A rotating quantum dot: 3 spin-polarized electrons with angular momentum 4 at coupling 1

In the 2D continuum and in oscillator units, 3 spin-polarized electrons have H = Σ (pᵢ² + rᵢ²)/2 + Σ 1/rᵢⱼ, with three pairs. Bound the lowest energy E with total angular momentum 4.

Final and intermediate bounds are rounded outwards (lower ones down, upper ones up), with their coefficients rounded in the safe direction. Gaps come from the printed bounds.

1. No repulsion. Angular momentum 4 takes at least 4 quanta, so E ≥ 4 + 3 = 7.

2. A tangent. 1/r is convex in r², so 1/r ≥ 3/(2d) − r²/(2d³) for any d > 0, which leaves a solvable oscillator. The sum of rᵢⱼ² is the particle number times the sum of squared distances from the centre of mass, so only the relative modes soften, to a frequency Ω. Here Ω² = 1 − 3/d³ and the constant is 4.5/d. The 4 quanta cost 1 each in the centre of mass and Ω < 1 otherwise, so with zero-point motion the oscillators give at least 1 + 6Ω. At and near the optimized d:
d = 2.3: Ω = √(1 − 3/2.3³) ≥ 0.8680 and E ≥ 1 + 6·0.8680 + 4.5/2.3 ≥ 8.1645
d = 2.57: Ω = √(1 − 3/2.57³) ≥ 0.9073 and E ≥ 1 + 6·0.9073 + 4.5/2.57 ≥ 8.1947
d = 3.2: Ω = √(1 − 3/3.2³) ≥ 0.9531 and E ≥ 1 + 6·0.9531 + 4.5/3.2 ≥ 8.1248

3. The hyperradius. With ρ² = Σ rᵢⱼ²/3, convexity bounds the repulsion by g/ρ, where g = 3^(3/2)/√3 = 3. States with exactly 4 quanta have densities ρʲexp(−ρ²) with j ≤ 11, so ⟨ρ⟩ ≤ Γ(13/2)/Γ(6) ≤ 2.3991, and the others lie at least 2 higher. By Bazley's projection, E ≥ 7 + min(3/2.3991, 2) ≥ 8.2504.

4. A determinant. Fill the unit oscillator's orbitals, labelled by right and left circular quanta: (0,0) (1,0) (3,0) for all spins parallel. The pair distribution follows from the form factors ⟨a|e^(ik·r)|b⟩, quoted without e^(−x/2), where x = k²/2. Each mode contributes the Laguerre polynomial Lₙ(y) on the diagonal, and the squared modulus (m!/n!)y^(n−m)[Lₘ^(n−m)(y)]² between m < n quanta, with y = x/2. The squared form factors between different orbitals are x/2 for (0,0)(1,0); x³/48 for (0,0)(3,0); 3x²/8 − x³/8 + x⁴/96 for (1,0)(3,0).
The diagonal form factors sum to 3 − 2x + 3x²/8 − x³/48, whose square is 9 − 12x + 25x²/4 − 13x³/8 + 43x⁴/192 − x⁵/64 + x⁶/2304.
Exchange removes the sum of all squared moduli, 3 − 3x + 4x² − 11x³/8 + 43x⁴/192 − x⁵/64 + x⁶/2304.
Halving the rest, Σ⟨e^(ik·rᵢⱼ)⟩ = (3 − 9x/2 + 9x²/8 − x³/8)e^(−x). By Fourier transformation, xʲe^(−x) adds to ⟨rˢ⟩ the Gaussian's value times (−s/2)(1 − s/2)…(j − 1 − s/2).
In Σ⟨1/rᵢⱼ⟩ the powers of x count as 1, 1/2, 3/4, 15/8 times √(π/2), which gives (3 − 9/4 + 27/32 − 15/64)·√(π/2) ≤ 1.7038.
Its centre of mass isn't in the ground state, so the determinant is kept whole, with the oscillator energy 7, half of it kinetic.

5. The upper bound. Stretching that state by t gives ⟨H⟩ ≤ 7/(2t²) + 7t²/2 + 1.7038/t. At t = 1.06, E ≤ 8.6550.

Result: 8.2504 ≤ E ≤ 8.6550. Relative to the trial energy's rise above step 1, 1.655, the gaps are 27.8% (tangent) and 24.4% (hyperradius).

The single tangent and the same determinant at other couplings, with gaps relative to the upper bound's rise above 7:
Coupling 0.2: 7.24367 ≤ 1 + 6·√(1 − 0.6/2.5³) + 0.9/2.5 ≤ E ≤ (7/2)(1.01² + 1/1.01²) + 0.34076/1.01 ≤ 7.33878, a gap of 28.1%
Coupling 0.6: 7.7238 ≤ 1 + 6·√(1 − 1.8/2.5³) + 2.7/2.5 ≤ E ≤ (7/2)(1.036² + 1/1.036²) + 1.02228/1.036 ≤ 8.0043, a gap of 27.9%
Coupling 1.5: 8.7713 ≤ 1 + 6·√(1 − 4.5/2.6³) + 6.75/2.6 ≤ E ≤ (7/2)(1.09² + 1/1.09²) + 2.5557/1.09 ≤ 9.4490, a gap of 27.7%
Coupling 2.5: 9.8885 ≤ 1 + 6·√(1 − 7.5/2.74³) + 11.25/2.74 ≤ E ≤ (7/2)(1.14² + 1/1.14²) + 4.2595/1.14 ≤ 10.9782, a gap of 27.4%
Coupling 5: 12.5 ≤ 1 + 6·√(1 − 15/3³) + 22.5/3 ≤ E ≤ (7/2)(1.26² + 1/1.26²) + 8.519/1.26 ≤ 14.523, a gap of 26.9%

Second case. 3 electrons (2 up, 1 down) have H = Σ (pᵢ² + rᵢ²)/2 + Σ 1/rᵢⱼ, with three pairs.

1. No repulsion. As in the last case.

2. A tangent. As in the last case.

3. The hyperradius. As in the last case.

4. A determinant. Fill the unit oscillator's orbitals, labelled by right and left circular quanta: (0,0) (1,0) for spin up; (3,0) for spin down. The squared form factors between different orbitals are x/2 for (0,0)(1,0).
The diagonal form factors sum to 3 − 2x + 3x²/8 − x³/48, whose square is 9 − 12x + 25x²/4 − 13x³/8 + 43x⁴/192 − x⁵/64 + x⁶/2304.
Exchange removes the sum of all squared moduli, 2 + x²/4 (spin up) and 1 − 3x + 3x² − 7x³/6 + 13x⁴/64 − x⁵/64 + x⁶/2304 (spin down).
Halving the rest, Σ⟨e^(ik·rᵢⱼ)⟩ = (3 − 9x/2 + 3x²/2 − 11x³/48 + x⁴/96)e^(−x).
In Σ⟨1/rᵢⱼ⟩ the powers of x count as 1, 1/2, 3/4, 15/8, … times √(π/2), which gives (3 − 9/4 + 9/8 − 55/128 + 35/512)·√(π/2) ≤ 1.8972.
Its centre of mass isn't in the ground state, so the determinant is kept whole, with the oscillator energy 7, half of it kinetic.

5. The upper bound. Stretching that state by t gives ⟨H⟩ ≤ 7/(2t²) + 7t²/2 + 1.8972/t. At t = 1.065, E ≤ 8.8371.

Result: 8.2504 ≤ E ≤ 8.8371. Relative to the trial energy's rise above step 1, 1.8371, the gaps are 35.0% (tangent) and 31.9% (hyperradius).

The single tangent and the same determinant at other couplings, with gaps relative to the upper bound's rise above 7:
Coupling 0.2: 7.24367 ≤ 1 + 6·√(1 − 0.6/2.5³) + 0.9/2.5 ≤ E ≤ (7/2)(1.013² + 1/1.013²) + 0.37944/1.013 ≤ 7.37691, a gap of 35.4%
Coupling 0.6: 7.7238 ≤ 1 + 6·√(1 − 1.8/2.5³) + 2.7/2.5 ≤ E ≤ (7/2)(1.04² + 1/1.04²) + 1.13832/1.04 ≤ 8.1161, a gap of 35.1%
Coupling 1.5: 8.7713 ≤ 1 + 6·√(1 − 4.5/2.6³) + 6.75/2.6 ≤ E ≤ (7/2)(1.1² + 1/1.1²) + 2.8458/1.1 ≤ 9.7147, a gap of 34.8%
Coupling 2.5: 9.8885 ≤ 1 + 6·√(1 − 7.5/2.74³) + 11.25/2.74 ≤ E ≤ (7/2)(1.16² + 1/1.16²) + 4.743/1.16 ≤ 11.3995, a gap of 34.3%
Coupling 5: 12.5 ≤ 1 + 6·√(1 − 15/3³) + 22.5/3 ≤ E ≤ (7/2)(1.29² + 1/1.29²) + 9.486/1.29 ≤ 15.282, a gap of 33.6%

Those upper bounds use this case's own determinant. H doesn't involve spin, so every level of the more polarized first case also occurs here, and its upper bounds carry over. At coupling 1 that improves 8.8371 to E ≤ 8.6550.